Two unequal rooms joined by two doors

The hard box 0 < x < 19, 0 < y < 10 has a thin hard wall at x = 13, open for 2 < y < 4 and 5 < y < 8. Bound the lowest levels of the continuum −∇².

Bounds, including those on the lowest level's shift, are rounded outwards (lower ones down, upper ones up). Gaps, percentages and the shift come from the printed numbers.

Without the wall, the first levels are 461π²/36100 = 0.1260 and 761π²/36100 = 0.2081. With the doors shut, the first is 269π²/16900 = 0.1570961. At energy E, the mode sin qy with q = mπ/10 has κ = √(q² − E), and with unit value at the wall and zero at both ends, its slope drops there by D = κ(coth 13κ + coth 6κ).

Weinstein's method lowers the levels by relaxing ψ = 0 on the wall to the single condition ∫gψ dy = 0. Take g = 1 on (0, 1.75), 8 on (1.75, 2), 10 on (4, 4.25), 5 on (4.25, 4.75), 12 on (4.75, 5), 10 on (8, 8.25) and 1 on (8.25, 10), so that G = ∫g sin qy dy = [1 + 7 cos(7q/4) − 8 cos(2q) + 10 cos(4q) − 5 cos(17q/4) + 7 cos(19q/4) − 12 cos(5q) + 10 cos(8q) − 9 cos(33q/4) − cos(10q)]/q. At E = 0.152:

m | κ | D | G | G²/D ≤
1 | 0.2308765i | −1.59265 | 11.30666 | −80.26
2 | 0.4927 | 0.9881 | 1.848 | 3.46
3 | 0.8581 | 1.716 | −0.180 | 0.02
4 | 1.1946 | 2.389 | −4.483 | 8.42
5 | 1.5216 | 3.043 | 8.4526 | 23.48
6 | 1.844 | 3.688 | 5.301 | 7.62
7 | 2.1643 | 4.329 | −5.169 | 6.18
8 | 2.483 | 4.966 | −4.634 | 4.33
9 | 2.8004 | 5.601 | −1.929 | 0.67
10 | 3.1173 | 6.235 | 4.488 | 3.24

The later terms add at most 15.38, for a total of at most −7.46. A negative total means that the constraint removes the one level below E, so λ₁ ≥ 0.152. From above, let ψ solve −∇²ψ = Eψ in each room. Across the doors it is piecewise linear, with 0 at the ends and 3 at 2.5, 4 at 3, 4 at 3.5, 5 at 5.5, 6 at 6.5 and 4 at 7.5. Its transform is F = [−6 sin(2q) + 4 sin(5q/2) + 2 sin(3q) + 8 sin(7q/2) − 8 sin(4q) − 10 sin(5q) + 9 sin(11q/2) + 3 sin(13q/2) + 6 sin(15q/2) − 8 sin(8q)]/q². At E = 0.154:

m | κ | D | F | F²D ≤
1 | 0.235168i | −2.7415 | 15.6229 | −669.1
2 | 0.4907 | 0.9841 | −4.139 | 16.9
3 | 0.8569 | 1.714 | −0.747 | 1.0
4 | 1.1938 | 2.3876 | 5.1568 | 63.5
5 | 1.521 | 3.042 | −8.302 | 209.7
6 | 1.8437 | 3.687 | −3.855 | 54.8
7 | 2.164 | 4.328 | 3.916 | 66.4
8 | 2.4824 | 4.965 | 2.565 | 32.7
9 | 2.800 | 5.600 | 1.369 | 10.5
10 | 3.117 | 6.234 | −1.621 | 16.4

The later terms add at most 66.1, for a total of at most −131.1. This has the sign of ∫|∇ψ|² − Eψ², so λ₁ ≤ 0.154. With several functions of each kind the sums become matrices, whose negative eigenvalues count the levels. The first row below starts afresh, with a constant g on each piece of wall and a single hat function in each door, and later rows subdivide these, most finely near the wall's tips.

functions g, ψ | λ₁ | λ₂ | λ₃ | λ₄ | λ₁'s gap/shift | time
3, 2 | 0.1515 to 0.1542 | 0.289 to 0.312 | 0.3490 to 0.3537 | 0.4459 to 0.4503 | 63% | 0.1 s
12, 10 | 0.15254 to 0.15305 | 0.2976 to 0.3020 | 0.3502 to 0.3511 | 0.4485 to 0.4492 | 12% | 0.2 s
22, 20 | 0.15271 to 0.15285 | 0.2991 to 0.3003 | 0.3505 to 0.3508 | 0.4487 to 0.4490 | 3.2% | 0.2 s
46, 42 | 0.152773 to 0.152785 | 0.2995 to 0.2997 | 0.3506 to 0.3507 | 0.4488 to 0.4489 | 0.28% | 0.6 s

The shift of λ₁ from the shut room is 0.004311 to 0.004324, and the table divides by the first. That is 14% of what removing the wall would give, with 50% of it open.